Casimir inequalities for a spin-(½, ½, 3/2) Heisenberg strip with three sites, two triangles and two squares per cell

Each cell n ∈ ℤ has spins aₙ, bₙ and cₙ of lengths ½, ½ and 3/2 (ħ = 1), and

H = Σₙ [aₙ·bₙ + aₙ·aₙ₊₁ + bₙ·bₙ₊₁ + aₙ·bₙ₊₁ + bₙ·cₙ₊₁ + cₙ·aₙ₊₂ + cₙ·cₙ₊₁].

Bound the ground-state energy per cell, e, in exact rationals by adding angular momenta.

Bounds and percentage ranges are rounded outwards (lower ends down, upper ends up), but a fraction's decimal after ≈ is rounded to the nearest. The gap and percentages come from the printed bounds.

Averaged over n, let x = ⟨aₙ·bₙ⟩, y = ⟨aₙ·aₙ₊₁ + bₙ·bₙ₊₁⟩/2, z = ⟨aₙ·bₙ₊₁⟩, u = ⟨bₙ·cₙ₊₁ + cₙ·aₙ₊₂⟩/2 and v = ⟨cₙ·cₙ₊₁⟩, so that e = x + 2y + z + 2u + v. A block here is two groups of spins, with one coupling inside each and one between them. The pairs in a group of total length A add up to [A(A + 1) − Σs(s + 1)]/2, and groups of lengths A ≥ B have a scalar product in [−B(A + 1), AB]. A block's lowest level, averaged over its images under the lattice's symmetries, is a linear inequality on the means, and a linear program combines these.

Single bonds give x ≥ −3/4, y ≥ −3/4, z ≥ −3/4, u ≥ −5/4 and v ≥ −15/4, so e ≥ −3/4 − 3/2 − 3/4 − 5/2 − 15/4 = −37/4 = −9.25.

Blocks of three spins:
- (a₁ + b₁ + b₂)² ≥ 3/4 (spin ½ or more) puts its three pairs' sum at or above (3/4 − 3×3/4)/2, so x + y + z ≥ −3/4 (the last optimum had −9/4).
- b₁·(b₂ + c₂) ≥ −½×(2 + 1), so y + u ≥ −3/2 (was −2).
- c₂·(c₁ + c₃) ≥ −3/2×(3 + 1), so v ≥ −3 (was −15/4).
Then e = (x + y + z) + (y + u) + u + v ≥ −3/4 − 3/2 − 5/4 − 3 = −13/2 = −6.5. An optimal point is x = −1/4, y = −1/4, z = −1/4, u = −5/4, v = −3.

Blocks of four spins:
- c₂·(b₁ + c₁ + c₃) ≥ −3/2×(7/2 + 1), so u + 2v ≥ −27/4 (was −29/4).
Then e = (x + y + z) + (y + u) + (1/2)u + (1/2)(u + 2v) ≥ −3/4 − 3/2 − 5/8 − 27/8 = −25/4 = −6.25. An optimal point is x = −1/4, y = −1/4, z = −1/4, u = −5/4, v = −11/4.

Blocks of five spins:
- c₂·(b₁ + c₁ + c₃ + a₄) ≥ −3/2×(4 + 1), so u + v ≥ −15/4 (was −4).
Then e = (x + y + z) + (y + u) + (u + v) ≥ −3/4 − 3/2 − 15/4 = −6. An optimal point is x = −1/4, y = −1/4, z = −1/4, u = −5/4, v = −5/2. Such blocks of six gain nothing in x, y, z, u and v alone.

Bring in the uncoupled p = ⟨bₙ·cₙ + cₙ·aₙ₊₁⟩/2 and q = ⟨aₙ·cₙ₊₁ + cₙ·bₙ₊₂⟩/2, which must cancel in the end:
- With a₁ + b₂ + c₂ of length ½, 3/2 or 5/2, 5 b₁·(a₁ + b₂ + c₂) + a₁·b₂ + a₁·c₂ + b₂·c₂ is at least −15/4 − 9/4 = −6, −25/4 − 3/4 = −7 or −35/4 + 7/4 = −7, so 5x + 5y + z + 5u + p + q ≥ −7.
- b₂·(a₁ + b₁ + b₃ + c₃) ≥ −½×(3 + 1), so 2y + z + u ≥ −2.
- b₂·(b₁ + b₃ + c₃) ≥ −½×(5/2 + 1), so 2y + u ≥ −7/4.
- With a₁ + b₂ of length 0 or 1, −2 c₂·(a₁ + b₂) + 3 a₁·b₂ is at least 0 − 9/4 = −9/4 or −3 + 3/4 = −9/4, so 3z − 2p − 2q ≥ −9/4.
Then e = (1/2)(x + y + z) + (1/10)(5x + 5y + z + 5u + p + q) + (1/4)(2y + z + u) + (1/4)(2y + u) + (1/20)(3z − 2p − 2q) + (u + v) ≥ −3/8 − 7/10 − 1/2 − 7/16 − 9/80 − 15/4 = −47/8 = −5.875. An optimal point is x = −1/8, y = −3/8, z = −1/4, u = −1, v = −11/4, p = 11/16, q = 1/16.

All two-group blocks of up to six among nine consecutive spins (ordered a₁, b₁, c₁, a₂, …), with 16 unknowns, give e ≥ −5.5534 from 16 inequalities, a separate certificate that is not printed. The uncoupled p and q were picked with hindsight, by trying subsets of the means in this program's certificate.

From above, take products of blocks in which two groups at full length are coupled to their least total spin. The projection theorem gives the moments, and a bond between blocks has their product. Periods of 1, 2 and 3 cells were searched.
- Single spins, repeated every two cells: point a₁, b₂, c₂ up and b₁, c₁, a₂ down. Then x = −1/4, y = −1/4, z = 1/4, u = −3/4 and v = −9/4, so e ≤ −17/4 = −4.25.
- Pairs: nothing lower was found.
- Up to four spins, repeated every two cells: couple b₁ + a₂ + c₃ (spin 5/2) with b₂ to total spin 2, pointing down, so that, for example, ⟨b₁·b₂⟩ = −7/20, ⟨b₂·c₃⟩ = −21/20, ⟨bᶻ₁⟩ = −7/15, ⟨cᶻ₃⟩ = −7/5 and ⟨bᶻ₂⟩ = 1/3; point a₁, c₂ up. Then x = (−7/30 − 7/20)/2 = −7/24, y = (−2×7/30 − 7/20 − 7/45)/4 = −35/144, z = (1/6 + 49/225)/2 = 173/900, u = (−3×7/10 − 21/20)/4 = −63/80 and v = −21/10, so e ≤ −7669/1800 ≈ −4.2606.

Numerically, locally translation-invariant density matrices on 9 spins certify e ≥ −5.405 (2 s for the best cluster tried), and a matrix-product state of bond dimension 32 certifies e ≤ −5.195 (2 s). The gap between the rational bounds −5.5534 (from all two-group blocks) and −7669/1800 is 1.29, about 25% of |e| ≈ 5.195. By the numerical bounds, the rational lower bound's own error is 11 to 28% of that gap.

The matrix-product state has x = −0.2426, y = −0.3204, z = 0.1555, u = −0.9459, v = −2.5757, p = 0.6867 and q = 0.5167 (uncertified). Its excess over −47/8, which includes its own error, is the sum of each inequality's slack times its multiplier:

inequality | slack | multiplier | product
x + y + z ≥ −3/4 | 0.3425 | 1/2 | 0.1713
5x + 5y + z + 5u + p + q ≥ −7 | 0.8144 | 1/10 | 0.0814
2y + z + u ≥ −2 | 0.5688 | 1/4 | 0.1422
2y + u ≥ −7/4 | 0.1633 | 1/4 | 0.0408
3z − 2p − 2q ≥ −9/4 | 0.3097 | 1/20 | 0.0155
u + v ≥ −15/4 | 0.2284 | 1 | 0.2284

These products, from the rounded means, add up to 0.6796.

With coupling J on the v bonds, e = x + 2y + z + 2u + Jv. Leaving out the uncoupled pairs, the inequalities above give:

J | optimal x, y, z, u, v | e ≥
0 to 3/2 | −1/4, −1/4, −1/4, −5/4, −5/2 | −7/2 − (5/2)J
3/2 to 4 | −1/4, −1/2, 0, −3/4, −3 | −11/4 − 3J